The first gap of a non-separable two-dimensional optical lattice, without searching the zone

An atom in the infinite continuum has H = −(∂x² + 2∂y²) + V, of period 2π in each coordinate, with

V = −0.6 C₁ − 0.5 C₂ + 0.05 C₃ + 0.2 C₄
C₁ = cos x
C₂ = cos y
C₃ = cos x cos y
C₄ = cos 2y

All quantities are dimensionless, and Eₙ(k) is the nth Bloch level. Bound Δ = min E₂(k) − max E₁(k).

Bounds are rounded outwards (lower ones down, upper ones up). Percentages and bounds on Δ come from the printed numbers.

First compare with separable potentials. For factors in [−1, 1], a product falls short of 1 by at most the sum of their shortfalls, and is at most the mean of their squares. Both bounds are exact at the origin:

−1 + cos x + cos y ≤ C₃ ≤ 1/2 + (1/4) cos 2x + (1/4) cos 2y
V ≥ V₋ = −0.05 − 0.55 cos x − 0.45 cos y + 0.2 cos 2y
V ≤ V₊ = 0.025 − 0.6 cos x + 0.0125 cos 2x − 0.5 cos y + 0.2125 cos 2y

Their bands are sums of one-dimensional bands, whose edges are periodic or antiperiodic levels. Leaving out the constants:

axis | V₋: band 1 starts above | V₋: band 2 starts above | V₊: band 1 ends below
x | −0.136 | 0.481 | −0.087
y | −0.049 | 0.696 | 0.245

So E₁ ≤ 0.025 − 0.087 + 0.245 = 0.183 and, exciting along x, E₂ ≥ −0.05 + 0.481 − 0.049 = 0.382. That proves Δ ≥ 0.199.

Next put walls at x, y = ±π. Every Bloch state is allowed by free (Neumann) walls, and every state within hard (Dirichlet) walls obeys any Bloch condition. So at all k, E₂ is at least the second free level N₂, and E₁ at most the first hard level D₁. The box's states separate by parity. Term by term V ≥ −(0.6×1 + 0.5×1 + 0.05×1 + 0.2×1) = −1.35, and subdividing the cell proves V ≥ v = −0.927.

The factor cosⁿ(x/2) vanishes on the walls, and has ⟨−∂x²⟩ = n²/(8n − 4) and ⟨cos hx⟩ = n!²/[(n − h)!(n + h)!]. The product with n = 2 and 1 has kinetic energy 1/3 + 1/2, and ⟨C₁⟩ = 2/3, ⟨C₂⟩ = 1/2, ⟨C₃⟩ = 1/3 and ⟨C₄⟩ = 0. So D₁ ≤ 0.200.

N₂ is the least of the second all-even free level and the other parities' lowest ones. To see how one is bounded, take the lowest that is odd only in x.

function | kinetic energy t | mean square
f₁ = sin(x/2) | 0.25 | 1/2
f₂ = sin(3x/2) | 2.25 | 1/2
f₃ = sin(x/2) cos y | 2.25 | 1/4
f₄ = sin(3x/2) cos y | 4.25 | 1/4
f₅ = sin(x/2) cos 2y | 8.25 | 1/4
f₆ = sin(3x/2) cos 2y | 10.25 | 1/4
f₇ = sin(x/2) cos 3y | 18.25 | 1/4

C₁f₁ = −(1/2) f₁ + (1/2) f₂
C₂f₁ = f₃
C₃f₁ = −(1/2) f₃ + (1/2) f₄
C₄f₁ = f₅
Vf₁ = 0.3 f₁ − 0.3 f₂ − 0.525 f₃ + 0.025 f₄ + 0.2 f₅
C₁f₃ = −(1/2) f₃ + (1/2) f₄
C₂f₃ = (1/2) f₁ + (1/2) f₅
C₃f₃ = −(1/4) f₁ + (1/4) f₂ − (1/4) f₅ + (1/4) f₆
C₄f₃ = (1/2) f₃ + (1/2) f₇
Vf₃ = −0.2625 f₁ + 0.0125 f₂ + 0.4 f₃ − 0.3 f₄ − 0.2625 f₅ + 0.0125 f₆ + 0.1 f₇

Orthogonal to f₁ and f₃, H ≥ t + v ≥ 2.25 − 0.927 = 1.323. So E = 0.39 is a lower bound if the Schur complement of H − E on f₁ and f₃ is nonnegative. Each other function lowers that by at most the product of its couplings over t + v − E, which leaves 1/2 × [[a, b], [b, c]], with
a = 0.16 − 0.09/0.933 − 0.0003125/2.933 − 0.02/6.933 ≥ 0.06
c = 1.13 − (1/6400)/0.933 − 0.045/2.933 − (441/12800)/6.933 − (1/12800)/8.933 − 0.005/16.933 ≥ 1.109
|b| = |−0.2625 + 0.00375/0.933 + 0.00375/2.933 + 0.02625/6.933| ≤ 0.254
As a > 0 and ac ≥ b², this level is at least 0.39. That is above the 0.382 from V₋.

In large bases of sines and cosines, Ritz's method and a Schur complement, with V ≥ −0.927 on the omitted functions, give:

walls | first function | its energy | lowest level | second level
free | 1 | 0 | [−0.213, −0.212] | [1.064, 1.065]
free | sin(y/2) | 0.75 | [0.549, 0.550] | –
free | sin(x/2) | 0.55 | [0.43532, 0.43533] | –
free | sin(x/2) sin(y/2) | 1.3125 | [1.221, 1.222] | –
hard | cos(x/2) cos(y/2) | 0.2125 | [0.17172, 0.17173] | –

So N₂ ≥ 0.43532, from the sin(x/2) level, D₁ ≤ 0.17173, and Δ ≥ 0.26359. Conversely, E₂ ≤ 0.43533 at k = (1/2, 0) and E₁ ≥ 0.17172 at (1/2, 1/2), so Δ ≤ 0.26361. Reflected in the walls, a box's states are Bloch states, and here the walls lose nothing within the precision. Smaller bases, with at least one function for each level, fall short of that upper bound on Δ as follows.

kinetic energy up to | free functions | N₂ ≥ | D₁ ≤ | Δ ≥ | relative shortfall | time
1 | 5 | 0.19 | 0.22 | −0.03 | 111% | 7 ms
2.5 | 9 | 0.434 | 0.213 | 0.221 | 16% | 15 ms
5 | 16 | 0.4350 | 0.1727 | 0.2623 | 0.50% | 7 ms
10 | 28 | 0.43531 | 0.17244 | 0.26287 | 0.28% | 8 ms
20 | 51 | 0.43532 | 0.17174 | 0.26358 | 0.011% | 8 ms

Moving one pair of walls to 0 and 2π gives N₂ ≥ −0.142 and D₁ ≤ 0.734 for x; N₂ ≥ 0.098 and D₁ ≤ 0.616 for y. Each of these fails to separate the bands.